Cutting planes from counting electrons and coupling spins: 5 electrons in 6 orbitals of CoCN⁻

CoCN⁻. It lies along z. We keep 5 electrons in 6 localized ROHF/def2-SVP orbitals of the doublet, and freeze the other 36. Filled in the mean field: 1 = dyz(Co), 2 = s(Co). Half filled: 3 = dx²−y²(Co). Empty: 4 = dz²(Co), 5 = outer s(Co), 6 = outer dyz(Co). Outer orbitals lie beyond the valence shells.

H = Σ h_pq E_pq + ½ Σ (pq|rs)(E_pq E_rs − δ_qr E_ps), where E_pq = a_p†a_q + b_p†b_q, and a and b annihilate up and down electrons. Our bounds are for this finite model, defined by these rounded integrals, with h_pq = h_qp, (pq|rs) = (qp|rs) = (rs|pq) and all others zero. Repulsion integrals under 4 were replaced by their mean field. All energies are in millihartree.
h11 = −2914, h22 = −1351, h33 = −2855, h44 = −2683, h55 = −944, h66 = −921, h16 = 471, h23 = 8, h24 = 302, h25 = 434, h34 = −45, h45 = −12
(11|11) = 952, (11|22) = 342, (11|33) = 887, (11|44) = 850, (11|55) = 296, (11|66) = 618, (22|22) = 260, (22|33) = 343, (22|44) = 335, (22|55) = 222, (22|66) = 317, (33|33) = 971, (33|44) = 827, (33|55) = 295, (33|66) = 588, (44|44) = 850, (44|55) = 291, (44|66) = 571, (55|55) = 199, (55|66) = 272, (66|66) = 502
(12|12) = 5, (13|13) = 37, (14|14) = 24, (15|15) = 6, (16|16) = 125, (23|23) = 6, (24|24) = 24, (25|25) = 39, (26|26) = 26, (34|34) = 39, (35|35) = 5, (36|36) = 12, (45|45) = 10, (46|46) = 10, (56|56) = 21
(11|16) = −229, (11|23) = −4, (11|24) = −99, (11|25) = −127, (11|34) = 18, (22|16) = −16, (22|24) = −13, (22|25) = −60, (22|45) = −8, (33|16) = −209, (33|24) = −95, (33|25) = −128, (44|16) = −195, (44|24) = −97, (44|25) = −122, (55|16) = −15, (55|24) = −10, (55|25) = −45, (55|45) = −8, (66|16) = −84, (66|23) = −7, (66|24) = −45, (66|25) = −106, (66|34) = 9, (66|35) = 5, (66|45) = −12
(12|15) = −5, (12|26) = 6, (12|36) = −5, (12|46) = 5, (12|56) = −6, (13|14) = −9, (13|26) = −10, (13|36) = −12, (13|56) = 10, (14|26) = 8, (14|46) = −6, (14|56) = −8, (15|26) = −8, (15|36) = 5, (15|46) = −5, (15|56) = 7, (16|24) = 37, (16|25) = 14, (16|34) = −6, (16|35) = 4, (16|45) = −11, (23|34) = −7, (23|35) = −5, (24|25) = 10, (24|45) = −9, (25|45) = 6, (26|36) = −4, (26|46) = 6, (26|56) = −22, (46|56) = −7

How far can a lower bound on the energy E of the lowest doublet be raised by linear inequalities that can be derived by hand, with no new matrix conditions? The variational 2-RDM (two-electron reduced density matrix) lower bound, or bootstrap, is a semidefinite program. Its unknowns are the one- and two-body moments (expectation values), and it minimizes ⟨H⟩ under conditions that the true state meets. The moments that it finds, the minimizer, need not be those of any state. They can be taken real, and averaged over spin rotations and the changes of orbitals' signs that leave H unchanged. For an open shell, averaging over rotations makes the program smaller but the bound weaker. We start with the sum rules ⟨N⟩ = 5, ⟨E_pq N⟩ = 5⟨E_pq⟩ and ⟨S²⟩ = ¾, and with ⟨O†O⟩ ≥ 0 for every O that removes two electrons (the P condition), adds two (Q) or moves one (G). At each step we try several further conditions, and keep the cheapest that gains at least three quarters as much as the best.

For orbital 1, say, α1 = a1†a1, β1 = b1†b1, α1′ = 1 − α1, n1 = E11, m1 = 2 − n1, q1 = n1 − 1, S1 is its spin, and z1, s1 and d1 project on zero, single and double occupation. A configuration lists the number of electrons in each orbital. The upper bound comes from a truncated configuration-interaction (CI) trial state, here CISD (up to two electrons moved from 221000), at −6417.590. Its main configurations, with their weights rounded down, are 221000 95.3%, 021200 1.4%, 211100 1.3%, 201020 0.58%, 111101 0.38%, 201110 0.23%. We build several such states with the help of full CI, which is affordable here, and pick one with a small error. Full CI also guides the search, by showing how much is left to gain. Numbers are computed in floating point unless they are called proved. Proved bounds are rounded outwards. Unproved energies and gains can be off by 1 in their last digit, as we round them so that they add up. Working uses the printed numbers, an expectation value given without working uses the unrounded moments, and a 0 may be a small number rounded.

Step 1. P, Q and G give −6427.372, which leaves a gap of 9.782. We show a few of the moments, rounded, in units of 10⁻⁴. We mostly pick ones that differ a lot from the trial state's, or that a test below depends on.
moment | meaning | trial state | minimizer
m1 | holes in dyz(Co) | 384 | 1383
n4 | electrons in dz²(Co) | 518 | 1759
z2 | s(Co) empty | 96 | 224
m2n5 | holes in s(Co) times electrons in outer s(Co) | 303 | 737
S2·S3 | spin correlation of s(Co) and dx²−y²(Co) | −94 | −571
E42 | an electron from s(Co) to dz²(Co) | −1275 | −1759
E61² | a pair from dyz(Co) to outer dyz(Co) | −820 | −1035
Against the trial state, the minimizer changes the terms of H that move no electrons by +14.32. Among the others, it saves most on moving an electron from s(Co) to dz²(Co) (−6.67), then a pair from dyz(Co) to outer dyz(Co) (−2.69), then a pair from dyz(Co) to dz²(Co) (−2.27).

To find the numbered tests, we scan thousands of simple inequalities at the minimizer, and pick a few that it breaks, favouring short ones with a large estimated gain.

(1) The spin of dx²−y²(Co) can couple to s(Co) only while that holds one electron, and S2·S3 is −¾ in a singlet and ¼ in a triplet. So S2·S3 ≥ −¾ s2.
⟨¾ s2 + S2·S3⟩ = ¾(412) + (−571) = −262, which is impossible. The trial state gives 52. Mixing in 262/314 ≈ 83% of the trial state would repair it, so alone it can close at most that much of the gap.

(2) The spin of s(Co) can't pair fully with dyz(Co), dx²−y²(Co) and dz²(Co) at once. They have spin j ≤ 3/2, and its product with a spin ½ is at least −(j + 1)/2. So S2·(S1 + S3 + S4) ≥ −(5/4) s2.
⟨(5/4) s2 + S1·S2 + S2·S3 + S2·S4⟩ = (5/4)(412) + (−131) + (−571) + (−307) = −494, which is impossible. The trial state gives 61.

(3) X = α3 + α5 − α2′ takes integer values, so X(X − 1) ≥ 0.
⟨½X(X − 1)⟩ = ⟨α2′ − α2′α3 − α2′α5 + α3α5⟩ = 430 − 409 − 187 + 18 = −148, which is impossible. The trial state gives 26.2. So alone it can close at most 148/174.2 ≈ 85% of the gap.

A condition's cost is its number of Lagrange multipliers: one for an equation or inequality, and r(r + 1)/2 for each spin block with r rows, which makes 2034 for P, Q and G. Its gain is the rise in the bound when we add it and solve again.
condition | cost | gain
(1) alone | 1 | 0.362
(2) alone | 1 | 0.745
(3) alone | 1 | 0.900
(1), (2) and (3) | 3 | 1.168
(3) for every choice of orbitals | 20 | 1.166
(1) for every choice of orbitals | 30 | 0.637
We keep (3) alone, and the gap falls to 8.882.

Step 2.
moment | meaning | trial state | minimizer
d6 | outer dyz(Co) doubly occupied | 19 | 51
n4 | electrons in dz²(Co) | 518 | 1457
S2·S3 | spin correlation of s(Co) and dx²−y²(Co) | −94 | −378
E42 | an electron from s(Co) to dz²(Co) | −1275 | −1902
E41² | a pair from dyz(Co) to dz²(Co) | −2333 | −3045

(4) W = 2 S1·S6 + S4·S6 vanishes unless outer dyz(Co) has an unpaired electron. If only orbital 1 has one too, W ≥ −3/2, and if only 4 has, W ≥ −¾. If both have, W is ¾ in the quartet and −¾ ± ½√3 in the doublets. So, rounding down, W ≥ −(13/8) s6.
⟨(13/8) s6 + 2 S1·S6 + S4·S6⟩ = (13/8)(27) + 2(−32) + (−21) ≈ −41, which is impossible. The trial state gives 8.8. So alone it can close at most 41/49.8 ≈ 82% of the gap.

(5) Let T = S2 + S5, the spin of s(Co) and outer s(Co), and R = S − T. They must couple to spin ½, so T·S = ½(S² + T² − R²) is 0 if T² = 0, and otherwise has these ranges: T² = ¾, −¼ to ¾; T² = 2, −½ to 1. So T² + 3 T·S ≥ 0.
⟨T²⟩ = ⟨¾ s2 + ¾ s5 + 2 S2·S5⟩ = ¾(467) + ¾(181) + 2(0) = 486
⟨T·R⟩ = ⟨S1·S2 + S2·S3 + S2·S4 + S2·S6 + S1·S5 + S3·S5 + S4·S5 + S5·S6⟩ = −112 + (−378) + (−320) + 9 + (−70) + (−72) + (−115) + 3 = −1055
With T·S = T² + T·R, ⟨T² + 3 T·S⟩ = ⟨4 T² + 3 T·R⟩ = 4(486) + 3(−1055) = −1221, which is impossible. The trial state gives 103.

(6) Let F be the part of H on dyz(Co), dx²−y²(Co) and dz²(Co), with the mean field of electrons outside (2 in orbital 2), which makes h11 = −2235, h33 = −2175, h44 = −2037, h13 = 0, h14 = 0 and h34 = −45.
Diagonalizing it for each number of electrons and spin that can occur there, and rounding down to eighths, shows that F is at least: (0, 0) 0, (1, ½) −2235, (2, 0) −3528.125, (2, 1) −3562.875, (3, ½) −3959.5, (3, 3/2) −3983, (4, 0) −3453.75, (4, 1) −3529, (5, ½) −2213, (6, 0) −65.
With X = n1 + n3 + n4 − 3 and T = S1 + S3 + S4, it follows that F ≥ L = −3953.5 + 17 X + 423 X² − 8 T². This is a subsystem constraint.
As plain numbers, the minimizer has ⟨F⟩ = −3943.47, ⟨X⟩ = 0.0393, ⟨X²⟩ = 0.043 and ⟨T²⟩ = 0.9287, so ⟨F − L⟩ = −3943.47 + 3953.5 − 17(0.0393) − 423(0.043) + 8(0.9287) ≈ −1.4, which is impossible. The trial state gives 0.53. So alone it can close at most 1.4/1.93 ≈ 73% of the gap.

condition | cost | gain
(4) alone | 1 | 0.149
(5) alone | 1 | 0.959
(6) alone | 1 | 0.339
(2) alone | 1 | 0.268
(5) for every choice of orbitals | 15 | 1.095
(1) for every choice of orbitals | 30 | 0.061
(4) for every choice of orbitals | 120 | 0.460
The last addition has cut the gain of (1) for every choice of orbitals from 0.637 to 0.061. We keep (5) alone, and the gap falls to 7.923.

Step 3.
moment | meaning | trial state | minimizer
n4 | electrons in dz²(Co) | 518 | 1179
m1q3 | holes in dyz(Co) times excess electrons in dx²−y²(Co) | 15 | 201
m2n5 | holes in s(Co) times electrons in outer s(Co) | 303 | 641
S1·S3 | spin correlation of dyz(Co) and dx²−y²(Co) | 4 | 138
E42 | an electron from s(Co) to dz²(Co) | −1275 | −1584

(7) The spin of dx²−y²(Co) can couple to dyz(Co) only while that holds one electron. So S1·S3 ≤ ¼ s1.
⟨¼ s1 − S1·S3⟩ = ¼(78) − 138 = −118.5, which is impossible. The trial state gives 8.3.

(8) X = α3 + β3 − α1′ takes integer values, so X(X − 1) ≥ 0.
⟨½X(X − 1)⟩ = ⟨α1′ − α1′α3 − α1′β3 + α3β3⟩ = 393 − 201 − 293 + 11 = −90, which is impossible. The trial state gives 1.1.

(9) X = m2 − n5, or 2 less the electrons in s(Co) and outer s(Co), takes integer values, so X² ≥ X.
⟨X⟩ = ⟨m2 − n5⟩ = 819 − 341 = 478
⟨X²⟩ = ⟨m2 + n5 + 2 z2 + 2 d5 − 2 m2n5⟩ = 819 + 341 + 2(174) + 2(86) − 2(641) = 398
⟨½X(X − 1)⟩ = ½(398) − ½(478) = −40, which is impossible. The trial state gives 14.4. So alone it can close at most 40/54.4 ≈ 74% of the gap.

condition | cost | gain
(7) alone | 1 | 0.203
(8) alone | 1 | 0.268
(9) alone | 1 | 0.128
(6) alone | 1 | 0.370
(7), (8) and (9) | 3 | 0.714
(9) for every choice of orbitals | 15 | 0.128
(7) for every choice of orbitals | 30 | 0.316
(8) for every choice of orbitals | 30 | 0.268
(4) for every choice of orbitals | 120 | 0.155
We keep (7), (8) and (9), and the gap falls to 7.209.

Step 4.
moment | meaning | trial state | minimizer
d6 | outer dyz(Co) doubly occupied | 19 | 50
n4 | electrons in dz²(Co) | 518 | 1036
S2·S3 | spin correlation of s(Co) and dx²−y²(Co) | −94 | −303
E42 | an electron from s(Co) to dz²(Co) | −1275 | −1491
E43² | a pair from dx²−y²(Co) to dz²(Co) | 0 | −128
Against the trial state, the minimizer changes the terms of H that move no electrons by +11.14. Among the others, it saves most on moving an electron from s(Co) to dz²(Co) (−3.94), then a pair from dyz(Co) to outer dyz(Co) (−3.18), then an electron from dyz(Co) to outer dyz(Co) (−1.82).

(10) An orbital that is empty or doubly occupied acts as a spin ½ (Anderson's pseudospin), which adding a pair flips. W = ¼[(n3 − 1)(n4 − 1) − (E34² + E43²)] is a product of the pseudospins of dx²−y²(Co) and dz²(Co). It is ¼ or −¾ if neither is singly occupied, and otherwise 0. So W ≤ ¼(1 − s3).
⟨¼(1 − s3) − W⟩ = ⟨¼ + ¼ q3 − ¼ s3 − ¼ q3n4 + ½ E43²⟩ = 2500 + ¼(25) − ¼(9941) − ¼(−6) + ½(−128) = −41.5, which is impossible. The trial state gives 3.5.

(11) While outer dyz(Co) holds one electron, the other orbitals have spin 0 or 1, to make ½ in all. Then S6·S = ½(S² + S6² − (S − S6)²) is ¾ or −¼. So S6·S ≥ −¼ s6.
⟨S6·S⟩ = ⟨¾ s6 + S1·S6 + S2·S6 + S3·S6 + S4·S6 + S5·S6⟩ = ¾(21) + (−28) + 5 + (−43) + (−18) + (−2) ≈ −70
⟨¼ s6 + S6·S⟩ = ¼(21) + (−70) ≈ −65, which is impossible. The trial state gives 8.4.

(12) The spin of outer dyz(Co) can't pair fully with dyz(Co) and dz²(Co) at once. They have spin j ≤ 1. So S6·(S1 + S4) ≥ −s6.
⟨s6 + S1·S6 + S4·S6⟩ = 21 + (−28) + (−18) = −25, which is impossible. The trial state gives 9.2. So alone it can close at most 25/34.2 ≈ 73% of the gap.

A triangle inequality says that the probabilities of an occupation pattern on three spin orbitals and of its opposite have a nonnegative sum.
condition | cost | gain
(10) alone | 1 | 0.052
(11) alone | 1 | 0.183
(12) alone | 1 | 0.140
(6) alone | 1 | 0.066
(11) for every choice of orbitals | 6 | 0.235
(10) for every choice of orbitals | 30 | 0.052
(12) for every choice of orbitals | 60 | 0.197
(4) for every choice of orbitals | 120 | 0.208
all triangle inequalities | 440 | 0.074
We keep (11) alone, and the gap falls to 7.026.

Step 5.
moment | meaning | trial state | minimizer
n4 | electrons in dz²(Co) | 518 | 1017
m2n5 | holes in s(Co) times electrons in outer s(Co) | 303 | 572
S3·S4 | spin correlation of dx²−y²(Co) and dz²(Co) | 42 | 174
E42 | an electron from s(Co) to dz²(Co) | −1275 | −1498
E43² | a pair from dx²−y²(Co) to dz²(Co) | 0 | −142

(13) W = ¼[(n3 − 1)(n4 − 1) + (E34² + E43²)] is a product of the pseudospins of dx²−y²(Co) and dz²(Co). It is ¼ or −¾ if neither is singly occupied, and otherwise 0. So W ≥ −¾(1 − s3).
⟨¾(1 − s3) + W⟩ = ⟨¾ − ¼ q3 − ¾ s3 + ¼ q3n4 + ½ E43²⟩ = 7500 − ¼(34) − ¾(9927) + ¼(−8) + ½(−142) = −26.75, which is impossible. The trial state gives 8.9. So alone it can close at most 26.75/35.65 ≈ 75% of the gap.

(14) X = α2′ + β2′ − α5 − β5 − α6 takes integer values, so X(X − 1) ≥ 0.
⟨½X(X − 1)⟩ = ⟨α5 + β5 + α6 + α2′β2′ − α2′α5 − β2′α5 − α2′β5 − β2′β5 − α2′α6 − β2′α6 + α5β5 + α5α6 + β5α6⟩ = 156 + 156 + 59 + 172 − 141 − 145 − 145 − 141 − 37 − 43 + 87 + 5 + 5 = −12, which is impossible. The trial state gives 35. So alone it can close at most 12/47 ≈ 26% of the gap.

(15) The spin of dx²−y²(Co) can couple to dz²(Co) only while that holds one electron. So S3·S4 ≤ ¼ s4.
⟨¼ s4 − S3·S4⟩ = ¼(248) − 174 = −112, which is impossible. The trial state gives 9.8.

condition | cost | gain
(13) alone | 1 | 0.023
(14) alone | 1 | 0.061
(15) alone | 1 | 0.153
(13), (14) and (15) | 3 | 0.216
(13) for every choice of orbitals | 30 | 0.023
(15) for every choice of orbitals | 30 | 0.156
(14) for every choice of orbitals | 60 | 0.061
(12) for every choice of orbitals | 60 | 0.033
(4) for every choice of orbitals | 120 | 0.058
We keep (13), (14) and (15), and the gap falls to 6.810.

Erdahl's T1 condition is ⟨O†O + OO†⟩ ≥ 0 for any sum O of products of three annihilators. The three-body terms cancel. T2 is like T1, but for products of a creator followed by two annihilators. T2′ extends T2 by letting each of its two squares add its own single annihilators, on any of the same orbitals, to O.
These five additions cost 9, and close 30% of the gap. Leaving out each addition in turn would lose 0.000, 1.161, 0.686, 0.209 and 0.216. So (3) could now be dropped. For comparison, P, Q and G would leave 5.255 with all of T1 at a cost of 2695, or 1.006 with all of T2′ at a cost of 30201. On top of all of T2′, our inequalities would still gain 0.003, so it doesn't imply them all.

For the member of the multiplet with Sz = S, which S₊ annihilates, instead of the average over rotations, P, Q and G alone would cost 5772 and leave an energy gap of 4.514.

For the conditions that we kept, the Lagrange multipliers write H as a constant plus terms with nonnegative expectation values (a sum-of-squares certificate, too long to print). Rounding them and the trial state, checking in exact arithmetic and rounding the result outwards proves −6424.400 ≤ E ≤ −6417.589.
Evaluating the certificate in the trial state shows where the remaining gap is, rounded so as to add up: 1.891 in P, 0.553 in Q, 3.761 in G, 0.147 in (5), 0.025 in (7), (8) and (9), 0.063 in (11) and 0.370 in (13), (14) and (15). The other condition has under 0.001. Full CI gives −6418.200, so 0.610 of the gap is the trial state's own error.